Density-matrix bounds for As₂ as its bond stretches, (10e, 8o)

The bond length is set to r = 1.8, 2.09, 2.5, 3, 3.6, 4.2 and 5.2 Å. At each point H is the Coulomb Hamiltonian of 10 electrons in the 8 natural orbitals of a ¹Ag CASSCF/cc-pVDZ solution, with 28 inner orbitals (7 ag, 1 b₁g, 3 b₂g, 3 b₃g, 1 au, 7 b₁u, 3 b₂u, 3 b₃u) kept full. This finite model is defined by its integrals in double precision, and its lower bounds say nothing about the continuum.

Orbitals at 2.09 Å (D2h labels; main atomic weights):
1 (ag): mainly s (σ); As 4s 98%
2 (b₁u): mainly s (σ); As 4s 78%, As 4p 22%
3 (ag): σ; As 4p 96%
4 (b₂u), 5 (b₃u): π; As 4p 99%
6 (b₂g), 7 (b₃g): π*; As 4p 99%
8 (b₁u): σ*; As 4p 73%, As 4s 20%

E(r) is H's lowest singlet eigenvalue, in millihartree (mEh) from −4468.346 hartree. The correlation energy will mean its depth below the restricted Hartree–Fock solution of H that is reached from Φ, the closed-shell determinant of these orbitals with most weight in that state. How do the lower bounds hold up along this path, and do MP2 or coupled cluster fall below them?

Energy bounds are rounded outwards (lower ones down, upper ones up), and MP2, CCSD and CCSD(T) energies towards E. The bounds' gaps, and the percentages that follow, come from the printed numbers, and are rounded up where marked ≤.

⟨H⟩ is linear in the one- and two-electron density matrices (the moments), so its minimum under conditions that every state obeys is a lower bound, here certified in interval arithmetic. The minimizing moments are called the optimum. With annihilators a, occupations n = a†a and their total N, ⟨B†B⟩ ≥ 0 for any linear combination B of monomials aa (D), a†a† (Q) or a†a (G). For aaa (T1) or a†aa (T2), the three-electron terms cancel in ⟨B†B + BB†⟩ ≥ 0. The moments are spin-invariant, and obey the sum rules ⟨X(N − 10)⟩ = ⟨XS_z⟩ = 0 for X = 1 or a†a.

Full CI gives the trial state Ψ (¹Ag), which is numerically exact, so the gaps below are the lower bounds' own slack.
r | natural occupations | weight of Φ | correlation energy | E ≤
1.8 Å | 1.99 1.99 1.98 1.94 1.94 0.06 0.06 0.02 | 0.93 | 70.0 | −4.489
2.09 Å | 1.99 1.99 1.97 1.90 1.90 0.11 0.11 0.03 | 0.88 | 94.6 | −94.646
2.5 Å | 1.99 1.99 1.93 1.76 1.76 0.25 0.25 0.07 | 0.74 | 142 | −65.54
3 Å | 2.00 1.99 1.77 1.38 1.38 0.62 0.62 0.23 | 0.40 | 223 | −13.340
3.6 Å | 2.00 2.00 1.43 1.11 1.11 0.89 0.89 0.58 | 0.16 | 330 | 7.710
4.2 Å | 2.00 2.00 1.21 1.04 1.04 0.96 0.96 0.79 | 0.10 | 409 | 12.263
5.2 Å | 2.00 2.00 1.06 1.01 1.01 0.99 0.99 0.94 | 0.07 | 487 | 13.556

Lower bounds, with each gap as a share of the correlation energy:
r | DQ | DQG | DQG+T1 | DQG+T1+T2
1.8 Å | −300 (422%) | −11.40 (9.9%) | −9.19 (6.7%) | −4.916 (0.61%)
2.09 Å | −537 (468%) | −103.76 (9.6%) | −101.28 (7.0%) | −95.567 (0.97%)
2.5 Å | −746 (479%) | −77.23 (8.2%) | −74.75 (6.5%) | −67.61 (1.5%)
3 Å | −931 (412%) | −24.39 (5.0%) | −20.35 (3.1%) | −15.006 (0.75%)
3.6 Å | −1088 (332%) | 2.95 (1.4%) | 5.956 (0.53%) | 7.492 (0.066%)
4.2 Å | −1199 (296%) | 10.963 (0.32%) | 11.912 (0.086%) | 12.243 (0.0049%)
5.2 Å | −1333 (277%) | 13.439 (0.024%) | 13.511 (0.0092%) | 13.554 (≤ 0.00042%)
mean seconds | 0.09 | 0.2 | 0.3 | 1.2

Next is the DQG optimum, uncertified. An eigenvalue is the least value of a condition's mean square over B with coefficients of norm 1 (– if above −10⁻⁵).
r | DQG gap | largest difference from Ψ's occupations | T1 eigenvalue | T2 eigenvalue | gap closed by T1
1.8 Å | 6.911 | 0.013 | −0.0064 | −0.0096 | 32%
2.09 Å | 9.114 | 0.021 | −0.0072 | −0.011 | 27%
2.5 Å | 11.69 | 0.014 | −0.017 | −0.026 | 21%
3 Å | 11.05 | 0.025 | −0.024 | −0.049 | 37%
3.6 Å | 4.76 | 0.070 | −0.059 | −0.075 | 63%
4.2 Å | 1.300 | 0.052 | −0.065 | −0.090 | 73%
5.2 Å | 0.117 | 0.016 | −0.070 | −0.10 | 62%

At 2.09 Å, Ψ has the leading weights |22222000⟩ 0.883, |22220200⟩ 0.026, |22202020⟩ 0.026 (digits are occupations of that point's natural orbitals, in order). The DQG optimum violates T1, for example on orbitals 2 [mainly s (σ)], 3 [σ] and 8 [σ*]. For B = a₈↑a₃↑a₂↑ (braces are anticommutators), {B†, B} = n₂↑n₃↑n₈↑ + (1−n₂↑)(1−n₃↑)(1−n₈↑) = 1 − n₂↑ − n₃↑ − n₈↑ + n₂↑n₃↑ + n₂↑n₈↑ + n₃↑n₈↑ has the mean 0.0023 in Ψ, but −0.0014 in that optimum. Alone, this inequality gives E ≥ −103.72, closing 0.4% of the gap.

That optimum also violates T2, for example on orbitals 4, 5 [π] and 7 [π*]. Take B₁ = a†₅↑a₇↑a₄↑ and B₂ = a†₅↓a₇↓a₄↑.
rounded mean of | Ψ | DQG
{B₁†, B₁} = n₄↑(1−n₅↑)n₇↑ + (1−n₄↑)n₅↑(1−n₇↑) = n₅↑ − n₄↑n₅↑ + n₄↑n₇↑ − n₅↑n₇↑ | 0.0073 | 0.0081
{B₂†, B₂} = n₄↑(1−n₅↓)n₇↓ + (1−n₄↑)n₅↓(1−n₇↓) | 0.0091 | 0.0034
{B₁†, B₂} = −[n₄↑ + (1−n₄↑)]a†₅↓a†₇↑a₇↓a₅↑ = −a†₅↓a†₇↑a₇↓a₅↑ | −0.0043 | −0.0076
In the last column the cross term's size exceeds the Cauchy–Schwarz limit √(0.0081×0.0034) = 0.0052. For B = B₁ + B₂, ⟨B†B + BB†⟩ = 0.0081 + 0.0034 − 2×0.0076 = −0.0037, against 0.0078 in Ψ. Alone, this 2×2 block gives E ≥ −103.73, closing 0.3% of the gap.

At 2.5 Å, where the DQG gap is largest in mEh, Ψ has the leading weights |22222000⟩ 0.744, |22220200⟩ 0.063, |22202020⟩ 0.063. The DQG optimum violates T2, for example on orbitals 4, 5 [π] and 6, 7 [π*]. Take B₁ = a†₇↓a₇↑a₆↑ and B₂ = a†₅↓a₇↑a₄↑.
rounded mean of | Ψ | DQG
{B₁†, B₁} = n₆↑n₇↑(1−n₇↓) + (1−n₆↑)(1−n₇↑)n₇↓ = n₇↓ + n₆↑n₇↑ − n₆↑n₇↓ − n₇↑n₇↓ | 0.010 | 0.004
{B₂†, B₂} = n₄↑(1−n₅↓)n₇↑ + (1−n₄↑)n₅↓(1−n₇↑) | 0.003 | 0.000
{B₁†, B₂} = [n₇↑ + (1−n₇↑)]a†₅↓a†₆↑a₇↓a₄↑ = a†₅↓a†₆↑a₇↓a₄↑ | 0.000 | 0.010
In the last column B₂ has a mean square of about zero, which by Cauchy–Schwarz leaves no room for such a cross term. For B = B₁ − B₂, ⟨B†B + BB†⟩ = 0.004 + 0.000 − 2×0.010 = −0.016, against 0.013 in Ψ. Alone, this 2×2 block gives E ≥ −77.14, closing 0.8% of the gap.

That optimum also violates T1, for example on orbitals 4, 5 [π] and 6, 7 [π*]. Take B₁ = a₇↑a₆↑a₅↓ and B₂ = a₇↓a₇↑a₄↑.
rounded mean of | Ψ | DQG
{B₁†, B₁} = n₅↓n₆↑n₇↑ + (1−n₅↓)(1−n₆↑)(1−n₇↑) = 1 − n₅↓ − n₆↑ − n₇↑ + n₅↓n₆↑ + n₅↓n₇↑ + n₆↑n₇↑ | 0.008 | 0.003
{B₂†, B₂} = n₄↑n₇↑n₇↓ + (1−n₄↑)(1−n₇↑)(1−n₇↓) | 0.004 | 0.001
{B₁†, B₂} = −[n₇↑ + (1−n₇↑)]a†₅↓a†₆↑a₇↓a₄↑ = −a†₅↓a†₆↑a₇↓a₄↑ | 0.000 | −0.010
In the last column the cross term's size exceeds the Cauchy–Schwarz limit √(0.003×0.001) = 0.002. For B = B₁ + B₂, ⟨B†B + BB†⟩ = 0.003 + 0.001 − 2×0.010 = −0.016, against 0.012 in Ψ. Alone, this 2×2 block gives E ≥ −77.17, closing 0.5% of the gap.

At 5.2 Å, Ψ has the leading weights |22211110⟩ 0.091, |22121101⟩ 0.084, |22112011⟩ 0.084. The DQG optimum violates T1, for example on orbitals 3 [σ], 5 [π], 6 [π*] and 8 [σ*]. Take B₁ = a₆↑a₃↓a₃↑ and B₂ = a₈↑a₅↓a₃↑.
rounded mean of | Ψ | DQG
{B₁†, B₁} = n₃↑n₃↓n₆↑ + (1−n₃↑)(1−n₃↓)(1−n₆↑) = 1 − n₃↑ − n₃↓ − n₆↑ + n₃↑n₃↓ + n₃↑n₆↑ + n₃↓n₆↑ | 0.334 | 0.492
{B₂†, B₂} = n₃↑n₅↓n₈↑ + (1−n₃↑)(1−n₅↓)(1−n₈↑) | 0.166 | 0.029
{B₁†, B₂} = [n₃↑ + (1−n₃↑)]a†₃↓a†₆↑a₈↑a₅↓ = a†₃↓a†₆↑a₈↑a₅↓ | −0.222 | −0.183
In the last column the cross term's size exceeds the Cauchy–Schwarz limit √(0.492×0.029) = 0.119. For B = B₁ + 2B₂, ⟨B†B + BB†⟩ = 0.492 + 4×0.029 − 4×0.183 = −0.124, against 0.110 in Ψ. Alone, this 2×2 block, the better of two tried, gives E ≥ 13.450, closing 9.4% of the gap.

MP2, CCSD (iterated from the CISD amplitudes) and CCSD(T) are floating-point values for the same H, on the restricted Hartree–Fock solution that Φ relaxes to. A value below a lower bound is marked with the first rung that shows it. Unmarked values lie above E.
r | HOMO–LUMO gap (hartree) | MP2 | CCSD | CCSD(T)
1.8 Å | 0.49 | 4.9 | −3.05 | −3.84
2.09 Å | 0.39 | −87.3 | −91.9 | −93.01
2.5 Å | 0.29 | −68.8 < DQG+T1+T2 | −60.4 | −61.9
3 Å | 0.21 | −43.5 < DQG | −30.3 < DQG | −32.3 < DQG
3.6 Å | 0.16 | −98.0 < DQG | −75.8 < DQG | −80.2 < DQG
4.2 Å | 0.13 | −235.3 < DQG | −92.4 < DQG | −95.9 < DQG
5.2 Å | 0.10 | −578.3 < DQG | −98.5 < DQG | −100.4 < DQG
MP2 is below this H's exact energy at 2.5 Å, 3 Å, 3.6 Å, 4.2 Å and 5.2 Å, at 5.2 Å by at least 13.554 − (−578.3) = 591.854 mEh (122% of the correlation energy). CCSD is below this H's exact energy at 3 Å, 3.6 Å, 4.2 Å and 5.2 Å, at 5.2 Å by at least 13.554 − (−98.5) = 112.054 mEh (23% of the correlation energy). CCSD(T) is below this H's exact energy at 3 Å, 3.6 Å, 4.2 Å and 5.2 Å, at 5.2 Å by at least 13.554 − (−100.4) = 113.954 mEh (23% of the correlation energy).

One point's lower bound and another's upper bound enclose E(5.2 Å) − E(2.09 Å), which the trial energies put at 108.202.
conditions | at least | at most | width over that
DQG | 13.439 − (−94.646) = 108.085 | 13.556 − (−103.76) = 117.316 | 8.5%
DQG+T1 | 13.511 − (−94.646) = 108.157 | 13.556 − (−101.28) = 114.836 | 6.2%
DQG+T1+T2 | 13.554 − (−94.646) = 108.2 | 13.556 − (−95.567) = 109.123 | 0.85%
DQG proves that 2.09 Å is the lowest of these points in this orbital space, whereas DQ cannot rule out 1.8 Å, 2.5 Å, 3 Å, 3.6 Å, 4.2 Å or 5.2 Å.